¹²B in Elliott's model with Majorana exchange, spin–orbit coupling and pairing: Casimir bounds

¹²B is modelled as three protons and five neutrons in the p shell, a finite basis of three oscillator orbitals, outside ⁴He. In MeV,
H = −0.1 Q·Q − 0.5 M − 2 Σl·s − 0.4 P,
where Q = Σ √(16π/5) r²Y₂ is Elliott's quadrupole operator within the shell (oscillator length 1), M sums the exchange of positions over all pairs, Σl·s is the spin–orbit coupling, and P is isovector pairing, which has the eigenvalue 3 on one fully coherent L = S = 0 pair. Bound the ground-state energy E.

Bounds are rounded outwards (lower ones down, upper ones up). Gaps come from the printed numbers.

E is at least the sum of the terms' separate minima, which group theory bounds. Q·Q = 4C − 3L(L + 1) ≤ 4C, with the SU(3) Casimir C = λ² + μ² + λμ + 3λ + 3μ. The orbital symmetry is a Young diagram of 8 boxes, with at most four columns (for the four spin–isospin states), the first two holding at least 5. Its greatest C comes from giving its rows to orbitals (n_z, n_x, n_y) in an extreme order, with λ = Σ(n_z − n_x) and μ = Σ(n_x − n_y). For [4 3 1],
4·(1,0,0) + 3·(0,1,0) + (0,0,1) = (4, 3, 1), so (λ, μ) = (1, 2) and C = 16.
M is fixed by the diagram, as pairs in a row minus pairs in a column: 9 − 5 = 4.
The three diagrams are:
diagram | quanta | (λ, μ) | C | M | −0.4 C − 0.5 M
[4 3 1] | (4, 3, 1) | (1, 2) | 16 | 4 | −8.4
[4 2 2] | 4·(1,0,0) + 2·(0,1,0) + 2·(0,0,1) = (4, 2, 2) | (2, 0) | 10 | 2 | −5
[3 3 2] | 3·(1,0,0) + 3·(0,1,0) + 2·(0,0,1) = (3, 3, 2) | (0, 1) | 4 | 0 | −1.6

Next, l·s is 1/2 in p3/2 and −1 in p1/2. Filling in that order with protons and with neutrons, Σl·s ≤ [3·(1/2)] + [4·(1/2) + 1·(−1)] = 5/2. The SO(5) quasi-spin Casimir gives P = (8 − v)(10 − v)/8 + [t(t + 1) − T(T + 1)]/2, when v nucleons of isospin t are unpaired. For T ≥ 1, its greatest values are 7 at (v, t, T) = (0, 0, 2), 6 at (2, 1, 1), 5 at (2, 0, 1), 4 at (2, 1, 2) and 3 at (4, 1, 1). Together, E ≥ −8.4 − 2·(5/2) − 0.4·7 = −16.2 MeV.

The density-matrix conditions DQG (⟨O†O⟩ ≥ 0 for O quadratic in the nucleon operators) and T1, T2 (⟨O†O + OO†⟩ ≥ 0 for cubic O), averaged over isospin with ⟨T²⟩ ≥ 2, treat the terms together. The caps Q·Q ≤ 64, M ≤ 4, Σl·s ≤ 5/2 and P ≤ 7 can be added to them. Gaps to the best upper bound are shares of the quadrupole energy's cap, 6.4 MeV, and the relaxations' means are uncertified.
method | bound | gap | ⟨Q·Q⟩ | ⟨M⟩ | ⟨Σl·s⟩ | ⟨P⟩ | time
separate minima | ≥ −16.20 | 58% | – | – | – | – | –
DQG | ≥ −17.14 | 72% | 80.60 | 5.48 | 1.56 | 8.02 | 30 ms
DQG, caps | ≥ −15.82 | 52% | 60.19 | 4.00 | 2.50 | 7.00 | 30 ms
DQG, T1, T2 | ≥ −16.80 | 67% | 76.07 | 5.12 | 1.69 | 8.08 | 80 ms
DQG, T1, T2, caps | ≥ −15.79 | 51% | 60.14 | 4.00 | 2.48 | 7.00 | 80 ms
Hartree–Fock | ≤ −11.54 | – | 34.23 | 3.41 | 2.32 | 4.44 | 60 ms
diagonalization | ≤ −12.51 | – | 50.40 | 3.36 | 1.84 | 5.28 | 7 ms

The DQG optimum exceeds Q·Q's cap by 16.6, M's cap by 1.48 and P's cap by 1.02. Adding one cap alone raises its bound to −16.35 for Q·Q, −16.09 for M and −16.56 for P, and the other changes nothing to these digits. With T1 and T2, the optimum exceeds Q·Q's cap by 12.07, M's cap by 1.12 and P's cap by 1.08. Bounding only the mean of T² admits states of lower isospin, for which these caps needn't hold. In the best trial state, the terms fall short of their caps by 0.1·(64 − 50.40) ≈ 1.36 MeV (Q·Q), 0.5·(4 − 3.36) ≈ 0.32 MeV (M), 2·(2.5 − 1.84) ≈ 1.32 MeV (Σl·s) and 0.4·(7 − 5.28) ≈ 0.69 MeV (P). In all, −15.79 ≤ E ≤ −12.51 MeV, with the lower bound from the row for DQG, T1, T2 and caps, whose own certificate isn't printed. Since no other term can pass its cap, the ground state has ⟨Q·Q⟩ ≥ (12.51 − 0.5·4 − 2·(5/2) − 0.4·7)/0.1 ≥ 27.